SU(4) electrons at fillings 1/3, 4/5 and 5/2 of the lowest Landau level, above a metal gate

Electrons with four degenerate flavours on the infinite plane are confined to the lowest Landau level, with ν particles per flux quantum. Lengths are in magnetic lengths ℓ, and energies in e²/ℓ. A metal plane at distance 1.5 gives each charge an opposite image. The pair potential is v(r) = 1/r − 1/√(r² + 9), with transform v̂(k) = 2π(1 − exp(−3k))/k. We bound ε, the least interaction energy per particle less the uniform mean field, over all flavour states, in this projected model.

Bounds are rounded outwards: lower ones and their terms down, and upper ones (the trial states' energies) up. Gaps and percentages come from the printed numbers.

The guiding centres Rⱼ have a structure factor s = ⟨|Σⱼ exp(ik·Rⱼ)|²⟩/N ≥ 0, averaged over angles and without the mean density's peak. Write x = k² and [f] = ∫s f exp(−x/2) dx. A particle has on average aₘ = 2ν − 2(−1)ᵐ + [Lₘ] ≥ 0 partners of relative angular momentum m, with Laguerre's Lₘ(x). Swapping a pair's flavours gives −(−1)ᵐ, so the SU(4) generators' structure factor, also nonnegative, has moments [Lₘ]′ = 15/2 − (5/4)aₘ for even m and −15/2 + (3/4)aₘ for odd m. Pairs of holes can't be negative in number either, so aₘ ≥ 20 − 40/ν for odd m and 12 − 24/ν for even m. With U = v̂/(4π), ε = ε₀ + [U]/2, where ε₀ = −½∫U exp(−x/2) dx = −0.47437, rounded down. Since s ≥ 0, any W ≤ U has [W] ≤ [U], and any Y ≥ 0 has [Y] ≥ 0. A certificate is a W whose moment the constraints bound from below. Interval arithmetic proves each inequality for all x > 0.

ν = 1/3.
W = 0.38L₀ + 0.05L₁ = 0.43 − 0.05x ≤ U

x | 0.5 | 1 | 2 | 3 | 4 | 7 | 10 | 15
U | 0.6223 | 0.4751 | 0.3485 | 0.2871 | 0.2494 | 0.1889 | 0.1581 | 0.1291
W | 0.4050 | 0.3800 | 0.3300 | 0.2800 | 0.2300 | 0.0800 | −0.0700 | −0.3200

So [W] = 0.66 − 0.86ν + 0.38a₀ + 0.05a₁, and ε ≥ −0.47437 + 0.18666 = −0.28771.

ν = 4/5.
W = 0.1918L₀ + 0.0013L₃ = 0.1931 − 0.0039x + 0.0039x²/2 − 0.0013x³/6 ≤ U

x | 0.5 | 1 | 2 | 3 | 4 | 7.7 | 10 | 15
U | 0.6223 | 0.4751 | 0.3485 | 0.2871 | 0.2494 | 0.1801 | 0.1581 | 0.1291
W | 0.1916 | 0.1909 | 0.1914 | 0.1931 | 0.1948 | 0.1798 | 0.1324 | −0.1579

So [W] = 0.381 − 0.3862ν + 0.1918a₀ + 0.0013a₃, and ε ≥ −0.47437 + 0.03602 = −0.43835.

ν = 5/2. No short certificate was found that gains much.

Upper bounds come from Hartree–Fock states with full flavours and one partly filled. Uniform occupation f of a flavour gives its particles fε₀.

State | ν = 1/3 | ν = 4/5 | ν = 5/2
uniform occupation | −0.1581 | −0.3794 | −0.4269
stripes | −0.2286 (period 4.1) | −0.3961 (period 4.7) | −0.4384 (period 4)
triangular Wigner crystal | −0.2465 | −0.4014 (of holes) | −0.4396
triangular crystal of 2-particle bubbles | −0.2136 | −0.3854 (of holes) | −0.4380

Optimized lower bounds follow, first from the pair constraints up to a given m, and last with one group of them left out.

Constraints | ν = 1/3 | ν = 4/5 | ν = 5/2 | Time
s ≥ 0 alone | −0.4744 | −0.4744 | −0.4744 | –
m ≤ 1 | −0.2830 | −0.4428 | −0.4744 | 0.04 s
m ≤ 3 | −0.2735 | −0.4383 | −0.4744 | 0.06 s
m ≤ 5 | −0.2735 | −0.4370 | −0.4744 | 0.07 s
m ≤ 7 | −0.2735 | −0.4370 | −0.4744 | 0.08 s
m ≤ 11 | −0.2733 | −0.4369 | −0.4744 | 0.2 s
m ≤ 15 | −0.2733 | −0.4369 | −0.4744 | 0.2 s
m ≤ 19 | −0.2732 | −0.4369 | −0.4744 | 0.2 s
m ≤ 19 without aₘ ≥ 0 | −0.4744 | −0.4744 | −0.4744 | –
m ≤ 19 without the flavour channel | −0.2732 | −0.4369 | −0.4744 | –
m ≤ 19 without hole pairs | – | – | −0.4744 | –

With gaps relative to the best trial energy:
At ν = 1/3, −0.2732 ≤ ε ≤ −0.2465 (11%); at maximal polarization, the pair constraints of the one partly filled flavour give ε ≥ −0.2723.
At ν = 4/5, −0.4369 ≤ ε ≤ −0.4014 (8.8%); at maximal polarization, the pair constraints of the one partly filled flavour give ε ≥ −0.4036.
At ν = 5/2, −0.4744 ≤ ε ≤ −0.4396 (7.9%); at maximal polarization, the pair constraints of the one partly filled flavour give ε ≥ −0.4486.

The first amplitudes at the relaxations' optima are uncertified, and 0 means under 0.0005. They're left out for ν = 5/2.

m | 0 | 1 | 2 | 3 | 4 | 5 | 6 | 7
pseudopotential Vₘ | 0.601 | 0.192 | 0.106 | 0.0696 | 0.0502 | 0.0383 | 0.0305 | 0.0250
ν = 1/3: aₘ with pair constraints | 0 | 0 | 0 | 0 | 0.49 | 5.36 | 0.12 | 0
in the best trial state | 0 | 0.28 | 0 | 1.40 | 0 | 2.08 | 0 | 1.52
ν = 4/5: aₘ with pair constraints | 0 | 1.13 | 4.79 | 0 | 0 | 0 | 3.29 | 6.40
in the best trial state | 0 | 3.00 | 0 | 3.04 | 0 | 3.18 | 0 | 3.34